Exact dimer ground states of a spin-(½, ½, 3/2, 3/2) chain with two dimers per cell

Each cell n ∈ ℤ has spins aₙ, bₙ, cₙ and dₙ of lengths ½, ½, 3/2 and 3/2 (ħ = 1), in that order. With Tₙ = aₙ + bₙ and Uₙ = cₙ + dₙ,

H = D + λV, D = Σₙ [0.5 Tₙ² + Uₙ²], V = Σₙ [dₙ·Uₙ₊₁ + aₙ·Uₙ + bₙ·Uₙ].

Singlets on these dimers have energy 0. Bracket the range −λ₋ ≤ λ ≤ λ₊ in which no state is lower.

Bounds are rounded outwards (lower ones down, upper ones up), but values after ≈ are rounded to the nearest. Percentages come from the printed bounds.

If C is a spin, or a sum of spins, outside a dimer of total spin T, and has length at most ℓ, then −r T²/2 ≤ C·T ≤ ℓ T²/2, with r = 1 for ℓ = ½ and ℓ + 1 otherwise, the triplet being the worst case. H ≥ 0 as long as each dimer's term in D pays for its terms in λV.

For λ > 0, the terms of V, grouped by dimer, obey (dₙ₋₁ + aₙ + bₙ)·Uₙ ≥ −(7/2) Uₙ²/2, so λ₊ ≥ 4/7. H is also the sum of the translates of

0.5 T₂² + U₂² + λ[d₁·U₂ + a₂·U₂ + b₂·U₂],

which on d₁…d₂ first turns negative at |λ| = 0.8000 for total spin ½, 0.8571 for 3/2, 2.1667 for 5/2 and 5.2000 for 7/2 (and no sooner for any other), so λ₊ ≥ 0.8.

Any state with ⟨λV⟩ < 0 wins once |λ| > ⟨D⟩/|⟨V⟩|. Trial states that gained little or nothing are left out. As a product state that repeats every two cells, couple d₁ + a₂ (spin 2) with c₂ to total spin ½, pointing down, so that ⟨d₁·c₂⟩ = −27/8, ⟨a₂·c₂⟩ = −9/8, ⟨dᶻ₁⟩ = −3/4, ⟨aᶻ₂⟩ = −1/4 and ⟨cᶻ₂⟩ = 1/2; likewise d₂ + b₃ with c₃, pointing up; point a₁ up and b₂ down. Per cell this has ⟨D⟩ = 73/8 and ⟨V⟩ = −47/8, so λ₊ ≤ 73/47 ≈ 1.5532. The best state of a finite run, with singlets elsewhere, gives λ₊ ≤ 3/2 on a₁…d₁ (total spin 0) and 1.0657 on c₁…d₂ (0). Matrix-product states of bond dimension χ give λ₊ ≤ 3.2440/3.0887 ≤ 1.0503 (χ = 8), 1.8456/1.8106 ≤ 1.0194 (χ = 16) and 1.8378/1.8049 ≤ 1.0183 (χ = 32). Sharing each term among its copies in a cluster, equally or optimally, gives these lower bounds on λ₊:

best cluster tried of each length | equal shares | optimized | short of 1.0183 by | time
d₁…d₂ | 0.7999 | 0.8 | 21% | 0.02 s
c₁…d₂ | 0.685 | 0.834 | 18% | 0.06 s
c₁…a₃ | 0.685 | 0.834 | 18% | 0.1 s
a₁…d₂ | 0.717 | 0.835 | 18% | 0.5 s
a₁…a₃ | 0.717 | 0.835 | 18% | 3 s

So 0.835 ≤ λ₊ ≤ 1.0183. The lower bound comes from the row a₁…d₂, and the upper from the state with χ = 32, by separate certificates that are not printed.

For λ < 0, the terms of −V, grouped by dimer, obey −(dₙ₋₁ + aₙ + bₙ)·Uₙ ≥ −(5/2) Uₙ²/2, so λ₋ ≥ 4/5. H is also the sum of the translates of

0.5 T₂² + U₂² + λ[d₁·U₂ + a₂·U₂ + b₂·U₂],

which on d₁…d₂ first turns negative at |λ| = 1.3333 for total spin 5/2, 1.2000 for 7/2, 1.4000 for 9/2 and 1.7333 for 11/2 (and no sooner for any other), so λ₋ ≥ 1.2.

As a product state that repeats every cell, point a₁, b₁, c₁, d₁ up. Per cell this has ⟨D⟩ = 13 and ⟨V⟩ = 15/2, so λ₋ ≤ 26/15 ≈ 1.7333. Finite runs give λ₋ ≤ 1.5745 on c₁…d₂ (total spin 2). Matrix-product states give λ₋ ≤ 7.6271/5.0784 ≤ 1.5019 (χ = 4), 4.6615/3.3710 ≤ 1.3829 (χ = 8) and 4.3335/3.1543 ≤ 1.3739 (χ = 16). Clusters give these lower bounds on λ₋:

best cluster tried of each length | equal shares | optimized | short of 1.3739 by | time
d₁…d₂ | 1.1999 | 1.2 | 13% | 0.03 s
d₁…a₃ | 1.1999 | 1.1999 | 13% | 0.04 s
b₁…d₂ | 0.888 | 1.213 | 12% | 0.2 s
a₁…d₂ | 0.961 | 1.239 | 9.8% | 0.8 s
a₁…a₃ | 0.961 | 1.239 | 9.8% | 4 s

So 1.239 ≤ λ₋ ≤ 1.3739. The lower bound comes from the row a₁…d₂, and the upper from the state with χ = 16, by separate certificates that are not printed.